Density-matrix bounds for triplet CoN as its bond stretches, (12e, 9o)

The bond length is set to r = 1.3, 1.54, 1.8, 2.2, 2.6, 3.1 and 3.8 Å. At each point H is the Coulomb Hamiltonian of 12 electrons in the 9 natural orbitals of a ³B₁ CASSCF/cc-pVDZ solution, with 11 inner orbitals (7 a₁, 2 b₁, 2 b₂) kept full. This finite model is defined by its integrals in double precision, and its lower bounds say nothing about the continuum.

Orbitals at 1.54 Å (C2v labels; main atomic weights):
1 (a₂): Co 3dδ
2 (a₁): σ; Co 4s 50%, N 2p 34%
3 (b₁): π; Co 3d 56%, N 2p 43%
4 (a₁): σ; Co 3d 63%, N 2p 35%
5 (b₂): π; Co 3d 60%, N 2p 39%
6 (b₁): π*; N 2p 53%, Co 3d 44%
7 (a₁): Co 3dδ
8 (b₂): π*; N 2p 59%, Co 3d 39%
9 (a₁): σ*; Co 4s 41%, N 2p 31%

E(r) is H's lowest triplet eigenvalue, in millihartree (mEh) from −1435.518 hartree. The correlation energy will mean its depth below Φ, the high-spin determinant of these orbitals with most weight in that state (or the lowest, where none has any). How do the lower bounds hold up along this path, and what do they prove about its shape?

Energy bounds are rounded outwards (lower ones down, upper ones up). The gaps and percentages that follow come from the printed numbers.

⟨H⟩ is linear in the one- and two-electron density matrices (the moments), so its minimum under conditions that every state obeys is a lower bound, here certified in interval arithmetic. The minimizing moments are called the optimum. With annihilators a, occupations n = a†a and their total N, ⟨B†B⟩ ≥ 0 for any linear combination B of monomials aa (D), a†a† (Q) or a†a (G). For aaa (T1) or a†aa (T2), the three-electron terms cancel in ⟨B†B + BB†⟩ ≥ 0. With S_z = S = 1, the sum rules are ⟨X(N↑ − 7)⟩ = ⟨X(N↓ − 5)⟩ = ⟨XS₊⟩ = 0 for X = 1 or a†a.

Full CI gives the trial state Ψ (³B₁), which is numerically exact, so the gaps below are the lower bounds' own slack.
r | natural occupations | weight of Φ | correlation energy | E ≤
1.3 Å | 1.99 1.99 1.96 1.91 1.88 1.05 1.01 0.13 0.09 | 0.87 | 214 | −161.84
1.54 Å | 1.99 1.94 1.91 1.90 1.75 1.08 1.01 0.26 0.17 | 0.76 | 263 | −263.20
1.8 Å | 1.91 1.80 1.78 1.76 1.56 1.20 1.03 0.65 0.32 | 0.42 | 330 | −272.5
2.2 Å | 2.00 1.70 1.70 1.36 1.33 1.26 1.00 0.97 0.69 | 0.03 | 896 | −262.13
2.6 Å | 2.00 1.84 1.84 1.20 1.17 1.05 1.00 0.99 0.91 | 0.01 | 1269 | −271.47
3.1 Å | 2.00 1.83 1.83 1.17 1.17 1.02 1.00 1.00 0.98 | < 0.01 | 1260 | −279.57
3.8 Å | 2.00 1.83 1.83 1.17 1.17 1.01 1.00 1.00 0.99 | < 0.01 | 265 | −283.66
At 1.8 Å, 2.2 Å, 2.6 Å, 3.1 Å and 3.8 Å, Φ is a poor reference. It may lie well above the Hartree–Fock determinant, which would make the relative gaps there look smaller.

Lower bounds, with each gap as a share of the correlation energy:
r | DQ | DQG | DQG+T1 | DQG+T1+T2
1.3 Å | −1512 (631%) | −179.24 (8.1%) | −175.54 (6.4%) | −165.16 (1.6%)
1.54 Å | −1969 (649%) | −308.2 (17%) | −298.0 (13%) | −270.50 (2.8%)
1.8 Å | −2258 (602%) | −336.9 (20%) | −326.8 (16%) | −293.0 (6.2%)
2.2 Å | −2595 (260%) | −305.4 (4.8%) | −300.6 (4.3%) | −270.88 (0.98%)
2.6 Å | −2752 (195%) | −303.0 (2.5%) | −301.7 (2.4%) | −277.48 (0.47%)
3.1 Å | −2853 (204%) | −309.9 (2.4%) | −309.6 (2.4%) | −285.70 (0.49%)
3.8 Å | −2969 (1013%) | −313.9 (11%) | −313.8 (11%) | −289.85 (2.3%)
mean seconds | 1 | 1.4 | 2.7 | 20

Next is the DQG optimum, uncertified. An eigenvalue is the least value of a condition's mean square over B with coefficients of norm 1 (– if above −10⁻⁵). At 1.54 Å, 1.8 Å, 2.2 Å, 2.6 Å, 3.1 Å and 3.8 Å another triplet is so close that the optimum may resemble a mixture of states.
r | DQG gap | largest difference from Ψ's occupations | T1 eigenvalue | T2 eigenvalue | gap closed by T1
1.3 Å | 17.40 | 0.050 | −0.017 | −0.031 | 21%
1.54 Å | 45.0 | 0.26 | −0.046 | −0.090 | 23%
1.8 Å | 64.4 | 0.23 | −0.070 | −0.14 | 16%
2.2 Å | 43.27 | 0.20 | −0.096 | −0.16 | 11%
2.6 Å | 31.53 | 0.41 | −0.094 | −0.20 | 4.1%
3.1 Å | 30.33 | 0.41 | −0.095 | −0.21 | 1.0%
3.8 Å | 30.24 | 0.41 | −0.075 | −0.20 | 0.3%

At 1.54 Å, Ψ has the leading weights |222221100⟩ 0.755, |222201120⟩ 0.052, |221212110⟩ 0.032 (digits are occupations of that point's natural orbitals, in order). The DQG optimum violates T1, for example on orbitals 5 [π] and 8 [π*]. For B = a₈↓a₈↑a₅↓ (braces are anticommutators), {B†, B} = n₅↓n₈↑n₈↓ + (1−n₅↓)(1−n₈↑)(1−n₈↓) = 1 − n₅↓ − n₈↑ − n₈↓ + n₅↓n₈↑ + n₅↓n₈↓ + n₈↑n₈↓ has the mean 0.005 in Ψ, but −0.025 in that optimum. Alone, this inequality gives E ≥ −308.0, closing 0.4% of the gap.

That optimum also violates T2, for example on orbitals 4 [σ], 7 [Co 3dδ] and 9 [σ*]. For B = a†₇↓a₉↑a₄↑, {B†, B} = n₄↑(1−n₇↓)n₉↑ + (1−n₄↑)n₇↓(1−n₉↑) = n₇↓ − n₄↑n₇↓ + n₄↑n₉↑ − n₇↓n₉↑ has the mean 0.032 in Ψ, but −0.016 in that optimum. Alone, this inequality gains next to nothing.

At 1.8 Å, where the DQG gap is largest in mEh, Ψ has the leading weights |222221100⟩ 0.417, |222211110⟩ 0.094, |212222010⟩ 0.082. The DQG optimum violates T1, for example on orbitals 1 [σ], 3 [σ on Co] and 9 [σ*]. For B = a₉↓a₃↓a₁↓, {B†, B} = n₁↓n₃↓n₉↓ + (1−n₁↓)(1−n₃↓)(1−n₉↓) = 1 − n₁↓ − n₃↓ − n₉↓ + n₁↓n₃↓ + n₁↓n₉↓ + n₃↓n₉↓ has the mean 0.012 in Ψ, but −0.033 in that optimum. Alone, this inequality gives E ≥ −336.6, closing 0.5% of the gap.

That optimum also violates T2, for example on orbitals 2 [Co 3dδ], 3 [σ on Co], 6 [Co 3dδ] and 7, 8 [π*]. Take B₁ = a†₇↑a₆↓a₃↓ and B₂ = a†₈↑a₆↓a₂↓.
rounded mean of | Ψ | DQG
{B₁†, B₁} = n₃↓n₆↓(1−n₇↑) + (1−n₃↓)(1−n₆↓)n₇↑ = n₇↑ + n₃↓n₆↓ − n₃↓n₇↑ − n₆↓n₇↑ | 0.170 | 0.100
{B₂†, B₂} = n₂↓n₆↓(1−n₈↑) + (1−n₂↓)(1−n₆↓)n₈↑ | 0.016 | 0.023
{B₁†, B₂} = −[n₆↓ + (1−n₆↓)]a†₃↓a†₈↑a₇↑a₂↓ = −a†₃↓a†₈↑a₇↑a₂↓ | −0.012 | −0.063
In the last column the cross term's size exceeds the Cauchy–Schwarz limit √(0.100×0.023) = 0.048. For B = B₁ + 2B₂, ⟨B†B + BB†⟩ = 0.100 + 4×0.023 − 4×0.063 = −0.060, against 0.186 in Ψ. Alone, this 2×2 block gains next to nothing.

At 3.8 Å, Ψ has the leading weights |222111111⟩ 0.369, |222112110⟩ 0.232, |222110112⟩ 0.227. The DQG optimum violates T1, for example on orbitals 2 [Co 3dπ], 3 [Co 3dδ], 4 [Co 3d], 5 [Co 3dπ] and 8 [N 2pπ]. Take B₁ = a₈↓a₃↓a₂↓ and B₂ = a₈↓a₅↓a₄↓.
rounded mean of | Ψ | DQG
{B₁†, B₁} = n₂↓n₃↓n₈↓ + (1−n₂↓)(1−n₃↓)(1−n₈↓) = 1 − n₂↓ − n₃↓ − n₈↓ + n₂↓n₃↓ + n₂↓n₈↓ + n₃↓n₈↓ | 0.309 | 0.073
{B₂†, B₂} = n₄↓n₅↓n₈↓ + (1−n₄↓)(1−n₅↓)(1−n₈↓) | 0.213 | 0.046
{B₁†, B₂} = [n₈↓ + (1−n₈↓)]a†₂↓a†₃↓a₅↓a₄↓ = a†₂↓a†₃↓a₅↓a₄↓ | 0.161 | 0.103
In the last column the cross term's size exceeds the Cauchy–Schwarz limit √(0.073×0.046) = 0.058. For B = B₁ − B₂, ⟨B†B + BB†⟩ = 0.073 + 0.046 − 2×0.103 = −0.087, against 0.200 in Ψ. Alone, this 2×2 block gains next to nothing.

One point's lower bound and another's upper bound enclose E(1.54 Å) − E(3.8 Å), which the trial energies put at 20.46.
conditions | at least | at most | width over that
DQG | −308.2 − (−283.66) = −24.54 | −263.20 − (−313.9) = 50.7 | 368%
DQG+T1 | −298.0 − (−283.66) = −14.34 | −263.20 − (−313.8) = 50.6 | 317%
DQG+T1+T2 | −270.50 − (−283.66) = 13.16 | −263.20 − (−289.85) = 26.65 | 66%
Even the last rung cannot show that 3.8 Å is lower than 1.8 Å or 3.1 Å.